Solvable potentials from below for a quartic single well

(a) A particle on the line has H = −d²/dx² + V with V = x⁴ + x³ − 4x (ħ²/2m = 1). E₀ < E₁ < … are its levels. Bound the first levels from below, each by its own solvable potential, and enclose the spacing E₁ − E₀.
(b) As in (a), with V = 2x⁴ + x³ − 4x.

Bounds are rounded outwards (lower ones down, upper ones up). Percentages and bounds on E₁ − E₀ come from the rounded numbers as printed.

(a) By the min–max principle, V ≥ V₀ + C everywhere puts each level at least C above the matching level of V₀. The best V₀ can differ for each n.

Level n = 0. The harmonic potential V₀ = 16x²/9 − 64x/27 has levels eₙ = (4/3)(2n + 1) − 64/81. Since
  V − V₀ + 8/5 = x⁴ + x³ − 16x²/9 − 44x/27 + 8/5 = (x² + x/2 − 7/6)² + (11/36)(x − 25/33)² + 283/4455 ≥ 0
min–max gives E₀ ≥ 44/81 − 8/5 = −428/405.

Level n = 1. The harmonic potential V₀ = 9x²/4 − 9x/4 has levels eₙ = (3/2)(2n + 1) − 9/16. Since
  V − V₀ + 17/8 = x⁴ + x³ − 9x²/4 − 7x/4 + 17/8 = (x² + x/2 − 4/3)² + (1/8)(x − 5/3)² + x²/24 ≥ 0
min–max gives E₁ ≥ 63/16 − 17/8 = 29/16.

Level n = 2. The harmonic potential V₀ = 121x²/36 − 121x/54 has levels eₙ = (11/6)(2n + 1) − 121/324. Since
  V − V₀ + 17/5 = x⁴ + x³ − 121x²/36 − 95x/54 + 17/5 = (x² + x/2 − 11/6)² + (1/18)(x + 2/3)² + 23/1620 ≥ 0
min–max gives E₂ ≥ 2849/324 − 17/5 = 8737/1620.

Upper bounds. The eigenvalues of H on any two-dimensional subspace, its Ritz values, lie above E₀ and E₁ in turn. Take φ = e^(−(x − 1/3)²) and the orthogonal χ = (x − 1/3)φ. Matrix elements are taken as (g, Hh) = ∫(g′h′ + Vgh). Averaging over the normalized φ², x is Gaussian with mean 1/3 and variance 1/4, so ⟨x⟩ = 1/3, ⟨x²⟩ = 13/36, ⟨x³⟩ = 31/108, ⟨x⁴⟩ = 475/1296, ⟨x⁵⟩ = 1591/3888 and ⟨x⁶⟩ = 27739/46656. Then
  (φ, Hφ) = ⟨x⁴ + x³ + 4x² − 20x/3 + 4/9⟩ = 475/1296 + 31/108 + 13/9 − 20/9 + 4/9 = 415/1296
  (φ, Hχ) = ⟨x⁵ + 2x⁴/3 + 11x³/3 − 8x² + 2x/3 + 14/27⟩ = 1591/3888 + 475/1944 + 341/324 − 26/9 + 2/9 + 14/27 = −191/432
  (χ, Hχ) = ⟨x⁶ + x⁵/3 + 31x⁴/9 − 83x³/9 + 4x²/3 + 44x/27 + 49/81⟩ = 27739/46656 + 1591/11664 + 14725/11664 − 2573/972 + 13/27 + 44/81 + 49/81 = 5059/5184
  ‖χ‖² = ⟨x² − 2x/3 + 1/9⟩ = 13/36 − 2/9 + 1/9 = 1/4
The Ritz values solve (E − 415/1296)(E − 5059/1296) = 36481/46656, so E₀ ≤ 2737/1296 − √((43/24)² + 36481/46656) < 0.2 and E₁ ≤ 2737/1296 + √((43/24)² + 36481/46656) < 4.2.

So −1.1 ≤ E₀ ≤ 0.2 and 1.8 ≤ E₁ ≤ 4.2, which gives 1.6 ≤ E₁ − E₀ ≤ 5.3. Numerically (not certified) the levels are 0.04, 3.97 and 7.67, so the lower bounds −1.1, 1.8 and 5.3 miss by 29%, 55% and 60% of the first spacing.

(b) Level n = 0. The harmonic potential V₀ = 49x²/16 − 49x/16 has levels eₙ = (7/4)(2n + 1) − 49/64. Since
  V − V₀ + 17/12 = 2x⁴ + x³ − 49x²/16 − 15x/16 + 17/12 = 2(x² + x/4 − 5/6)² + (7/48)(x − 5/14)² + 37/4032 ≥ 0
min–max gives E₀ ≥ 63/64 − 17/12 = −83/192.

Level n = 1. The harmonic potential V₀ = 4x² − 8x/3 has levels eₙ = 2(2n + 1) − 4/9. Since
  V − V₀ + 5/2 = 2x⁴ + x³ − 4x² − 4x/3 + 5/2 = 2(x² + x/4 − 11/10)² + (11/40)(x − 14/33)² + 151/4950 ≥ 0
min–max gives E₁ ≥ 50/9 − 5/2 = 55/18.

Level n = 2. The harmonic potential V₀ = 4x² − 3x has levels eₙ = 2(2n + 1) − 9/16. Since
  V − V₀ + 9/4 = 2x⁴ + x³ − 4x² − x + 9/4 = 2(x² + x/4 − 21/20)² + (3/40)(x + 1/3)² + 11/300 ≥ 0
min–max gives E₂ ≥ 151/16 − 9/4 = 115/16.

Upper bounds. Take φ = e^(−5(x − 1/4)²/4) and the orthogonal χ = (x − 1/4)φ. Averaging over the normalized φ², x is Gaussian with mean 1/4 and variance 1/5, so ⟨x⟩ = 1/4, ⟨x²⟩ = 21/80, ⟨x³⟩ = 53/320, ⟨x⁴⟩ = 1273/6400, ⟨x⁵⟩ = 933/5120 and ⟨x⁶⟩ = 25033/102400. Then
  (φ, Hφ) = ⟨2x⁴ + x³ + 25x²/4 − 57x/8 + 25/64⟩ = 1273/3200 + 53/320 + 105/64 − 57/32 + 25/64 = 2603/3200
  (φ, Hχ) = ⟨2x⁵ + x⁴/2 + 6x³ − 139x²/16 − 21x/64 + 135/256⟩ = 933/2560 + 1273/12800 + 159/160 − 2919/1280 − 21/256 + 135/256 = −151/400
  (χ, Hχ) = ⟨2x⁶ + 47x⁴/8 − 163x³/16 − 21x²/32 + 119x/64 + 729/1024⟩ = 25033/51200 + 59831/51200 − 8639/5120 − 441/2560 + 119/256 + 729/1024 = 3119/3200
  ‖χ‖² = ⟨x² − x/2 + 1/16⟩ = 21/80 − 1/8 + 1/16 = 1/5
The Ritz values solve (E − 2603/3200)(E − 3119/640) = 22801/32000, so E₀ ≤ 9099/3200 − √((203/100)² + 22801/32000) < 0.7 and E₁ ≤ 9099/3200 + √((203/100)² + 22801/32000) < 5.1.

So −0.5 ≤ E₀ ≤ 0.7 and 3.0 ≤ E₁ ≤ 5.1, which gives 2.3 ≤ E₁ − E₀ ≤ 5.6. Numerically (not certified) the levels are 0.55, 4.89 and 9.50, so the lower bounds −0.5, 3.0 and 7.1 miss by 24%, 44% and 55% of the first spacing.